A moment hierarchy for spins 1/2 on a polyhedron of 8 triangles, 4 quadrilaterals and 8 hexagons

All 26 sites have spin s = 1/2. H = Σ J Sᵢ·Sⱼ over 44 bonds:
J = 1 on the path 1–2–…–26, 1–6, 1–25, 2–26, 3–19, 4–16, 5–10, 7–21, 8–18, 9–12, 11–13, 11–15, 12–14, 13–15, 14–17, 20–23, 22–24, 22–25, 23–26, 24–26
It has 6.7×10⁷ states and 8 site symmetries. Enclose its ground-state energy E₀.

Bounds are rounded outwards (lower ones down, upper ones up). Gaps and percentages come from the printed bounds.

Luttinger–Tisza. As a matrix, J + diag(μ) ⪰ 0 for μ = 2.99 on {1,2,9,10,16,17,20,21}, 3 on {3…8,18,19}, 3.03 on {11,12,14,15,22,23,25,26} and 0.85 on {13,24}. Then H + ½Σ μSᵢ² is a sum of squares, and E₀ ≥ −½Σ μ s(s+1) = −½(8×2.99×0.75 + 8×3×0.75 + 8×3.03×0.75 + 2×0.85×0.75) ≥ −27.698. With s² instead, unentangled states have ⟨H⟩ ≥ −9.233.

Or split H into solvable pieces and their symmetry images, and add up the minima. S(A) sums the spins on the sites A:
  0.5 S₁·S(2,6,25) ≥ −0.5×(1/2)×(3/2 + 1) = −0.625 [8 images]
  0.5 S₃·S(2,4,19) ≥ −0.5×(1/2)×(3/2 + 1) = −0.625 [8 images]
  0.5 S₁₁·S(10,15) ≥ −0.5×(1/2)×(1 + 1) = −0.5 [8 images]
  0.5 S(11,12,13)² ≥ 0.5×(1/2)×(3/2) = 0.375; likewise S(13,14,15)², S(22,23,24)² and S(24,25,26)²
Pairs in several pieces get their full J: 2×0.5 = 1 on 1–2, 1–6, 1–25, 3–4, 3–19, 11–15 (and pairs equivalent by symmetry). Subtract the squares' s(s+1) terms, 6×0.75 = 4.5. So E₀ ≥ −8×0.625 − 8×0.625 − 8×0.5 + 4×0.375 − 4.5 = −17. Luttinger–Tisza's optimum would make 0.5 S₃·S(2,4,19) ≈ −1.12, below its minimum.

Singlets on 1–25, 2–26, 3–19, 4–16, 5–6, 7–21, 8–18, 9–10, 11–15, 12–13, 14–17, 20–23, 22–24 give E₀ ≤ −13×0.75 = −9.75.

Matrix-product states of spin 0 keeping 10, 30, 100 and 300 multiplets (10 s) certify E₀ ≤ −13.804, −13.865, −13.874 and −13.874. From below, minimize ⟨H⟩ over moments that obey ⟨O†O⟩ ≥ 0 for O in a growing span of operators, and two commutator conditions that any ground state meets. Quadratics are Sᵢ·Sⱼ, Sᵢ×Sⱼ and the symmetric traceless tensors SᵢᵃSⱼᵇ. Gaps are relative to the best trial energy, −13.874:
  the identity and the 26 spins, which is Luttinger–Tisza with the best μ (49 moments, <0.1 s): E₀ ≥ −27.634, gap 99.2%
  + quadratics on the 44 bonds (409 moments, 0.3 s): E₀ ≥ −14.981, gap 8.0%
  + quadratics on 112 pairs within distance 2 (1949 moments, 7 s): E₀ ≥ −14.726, gap 6.1%
  + ⟨[H, Sᵢ·Sⱼ×Sₖ]⟩ = 0 on connected sites (1949 moments, 6 s): E₀ ≥ −14.717, gap 6.1%
  + ⟨[O†, [H, O]]⟩ ≥ 0 on bonds (1949 moments, 7 s): E₀ ≥ −14.571, gap 5.0%
So −0.5605 ≤ E₀/26 ≤ −0.5336. Entanglement gains at least −9.233 + 13.874 = 4.641, and the enclosure's width, 0.697, is 15% of that.

The quadratics gain 12.908 in reaching −14.726. That bound falls to −14.831 (under 1% of the gain lost) without Sᵢ·Sⱼ, falls to −15.146 (3% of the gain lost) without Sᵢ×Sⱼ and falls to −14.735 (under 1% of the gain lost) without the tensors.

Uncertified mean ⟨Sᵢ·Sⱼ⟩ in the last relaxation (trial state in brackets), for 64 of the 325 pairs:
  distance 1: −0.400 (−0.374) on 4 pairs like 1–2, −0.367 (−0.347) on 8 pairs like 1–6, −0.392 (−0.396) on 8 pairs like 1–25, −0.382 (−0.371) on 4 pairs like 3–4, −0.396 (−0.376) on 4 pairs like 3–19, −0.335 (−0.349) on 4 pairs like 11–12, −0.149 (−0.100) on 8 pairs like 11–13
  distance 2: 0.197 (0.178) on 8 pairs like 1–3
  distance 3: −0.192 (−0.160) on 8 pairs like 1–4
  distance 4: 0.170 (0.115) on 8 pairs like 1–9
The pieces' gap of 23% arises as the trial state's unrounded correlations give 0.5 S₁·S(2,6,25) ≈ −0.56 against −0.625, 0.5 S₃·S(2,4,19) ≈ −0.55 against −0.625, 0.5 S₁₁·S(10,15) ≈ −0.35 against −0.5 and 0.5 S(11,12,13)² ≈ 0.58 against 0.375.

With ⟨H⟩ at most the trial energy, quadratics and commutators certify that in any ground state ⟨Sᵢ·Sⱼ⟩, averaged over the 8 pairs like 11–13, is in [−0.271, 0.001], which leaves its sign open. Likewise S(S+1) ≤ 10.8, so the total spin is at most 2.